Ground-state phase diagram of the 3-state Potts model on the chain

The infinite chain has a site at every integer x, and R is the distance between two sites. Each site has one of 3 colours s, and H = Σ J δ(sᵢ, sⱼ), counting each pair once, with couplings labelled by symmetry class.

class | R² | example | pairs per site
1 | 1 | 0 to 1 | 1
2 | 4 | 0 to 2 | 1
3 | 9 | 0 to 3 | 1

Bound the ground-state energy per site, E₀, for all real J₁, J₂ and J₃.

With spatial averages P = ⟨δ(sᵢ, sⱼ)⟩, the energy per site is E = J₁P₁ + J₂P₂ + J₃P₃. An inequality that holds in every state of a small cluster can be averaged over all the cluster's symmetry images. That makes it a linear constraint on these moments in any configuration, periodic or not. Below, a, b, c, … are the values on a cluster's sites, in order, and brackets give the classes of their pairs.

On the straight row a at 0, b at 1, c at 2 [ab, bc in class 1; ac in 2], weights 1, −1, 1 give ⟨Σ N²⟩ = 3 − 4P₁ + 2P₂ ≥ 1, or L₁ = 1 − 2P₁ + P₂ ≥ 0. Here N is the total weight of the sites of one colour, and 3 integers with a given sum have the least Σ N² when as equal as possible.
On the straight row a at 0, b at 1, c at 3 [ab in 1; bc in 2; ac in 3], weights 1, −1, 1 give ⟨Σ N²⟩ = 3 − 2P₁ − 2P₂ + 2P₃ ≥ 1, or L₂ = 1 − P₁ − P₂ + P₃ ≥ 0.
On the sites of L₂, weights −1, 1, 1 give ⟨Σ N²⟩ = 3 − 2P₁ + 2P₂ − 2P₃ ≥ 1, or L₃ = 1 − P₁ + P₂ − P₃ ≥ 0.
On the sites of L₂, weights 1, 1, −1 give ⟨Σ N²⟩ = 3 + 2P₁ − 2P₂ − 2P₃ ≥ 1, or L₄ = 1 + P₁ − P₂ − P₃ ≥ 0.
On the straight row a at −1, b at 0, c at 1, d at 2 [ab, bc, cd in 1; ac, bd in 2; ad in 3], unit weights give ⟨Σ N²⟩ = 4 + 6P₁ + 4P₂ + 2P₃ ≥ 4+1+1, or L₅ = −1 + 3P₁ + 2P₂ + P₃ ≥ 0.

These, with the obvious P₁ ≥ 0, P₂ ≥ 0 and P₃ ≥ 0, enclose a polytope with 8 vertices. As E is linear, its least value at a vertex bounds E₀ from below.

vertex | k with Lₖ = 0 | P₁ | P₂ | P₃ | E
I | 1, 2, 3, 4 | 1 | 1 | 1 | J₁ + J₂ + J₃
II | 2, 4 | 0 | 1 | 0 | J₂
III | 3, 4, 5 | 0 | 0 | 1 | J₃
IV | 1, 3 | 1/2 | 0 | 1/2 | (J₁ + J₃)/2
V | 5 | 0 | 1/2 | 0 | J₂/2
VI | 1, 2 | 2/3 | 1/3 | 0 | (2J₁ + J₂)/3
VII | 1 | 1/2 | 0 | 0 | J₁/2
VIII | 5 | 1/3 | 0 | 0 | J₁/3

Periodic structures realize these:
I: colour 1 everywhere.
II: colour 1 where x ≡ 0 mod 2; otherwise colour 2 (2-site cell).
III: colour 1 where x ≡ 0 mod 3; colour 2 for 2; otherwise colour 3 (3-site cell).
IV: colour 1 where x ≡ 0, 1 mod 4; otherwise colour 2 (4-site cell).
V: colour 1 where x ≡ 0 mod 4; colour 2 for 2; otherwise colour 3 (4-site cell).
VI: colour 1 where x ≡ 0, 1, 2 mod 6; otherwise colour 2 (6-site cell).
VII: colour 1 where x ≡ 0, 1 mod 6; colour 2 for 4, 5; otherwise colour 3 (6-site cell).
VIII: colour 1 where x ≡ 0, 1, 5 mod 9; colour 2 for 3, 4, 8; otherwise colour 3 (9-site cell).

As all 8 are realized, the bound is always exact. A realized vertex is a ground state wherever no adjacent vertex (in brackets) is lower, for example:
II: J₁ + J₃ ≥ 0 (I), J₃ ≥ J₂ (III), J₂ ≤ 0 (V), J₁ ≥ J₂ (VI).
III: J₁ + J₂ ≥ 0 (I), J₂ ≥ J₃ (II), J₁ ≥ J₃ (IV), J₂ ≥ 2J₃ (V), J₁ ≥ 3J₃ (VIII).
IV: J₁ + 2J₂ + J₃ ≥ 0 (I), J₃ ≥ J₁ (III), J₃ ≤ 0 (VII).
V: J₂ ≥ 0 (II), 2J₃ ≥ J₂ (III), 2J₁ ≥ 3J₂ (VIII).
VI: J₁ + 2J₂ + 3J₃ ≥ 0 (I), J₂ ≥ J₁ (II), J₁ + 2J₂ ≤ 0 (VII).
VII: J₃ ≥ 0 (IV), J₁ + 2J₂ ≥ 0 (VI), J₁ ≤ 0 (VIII).
VIII: 3J₃ ≥ J₁ (III), 3J₂ ≥ 2J₁ (V), J₁ ≥ 0 (VII).

The last table starts from the box in which each moment has its own range, and admits the Lₖ by cluster size. It counts the region's vertices and those that a structure realizes. The searches whose results were kept took 0.1 s.

inequalities | vertices | realized | relative volume
none | 8 | 3 | 2.48
up to 3 sites | 7 | 6 | 1.07
up to 4 sites | 8 | 8 | 1.00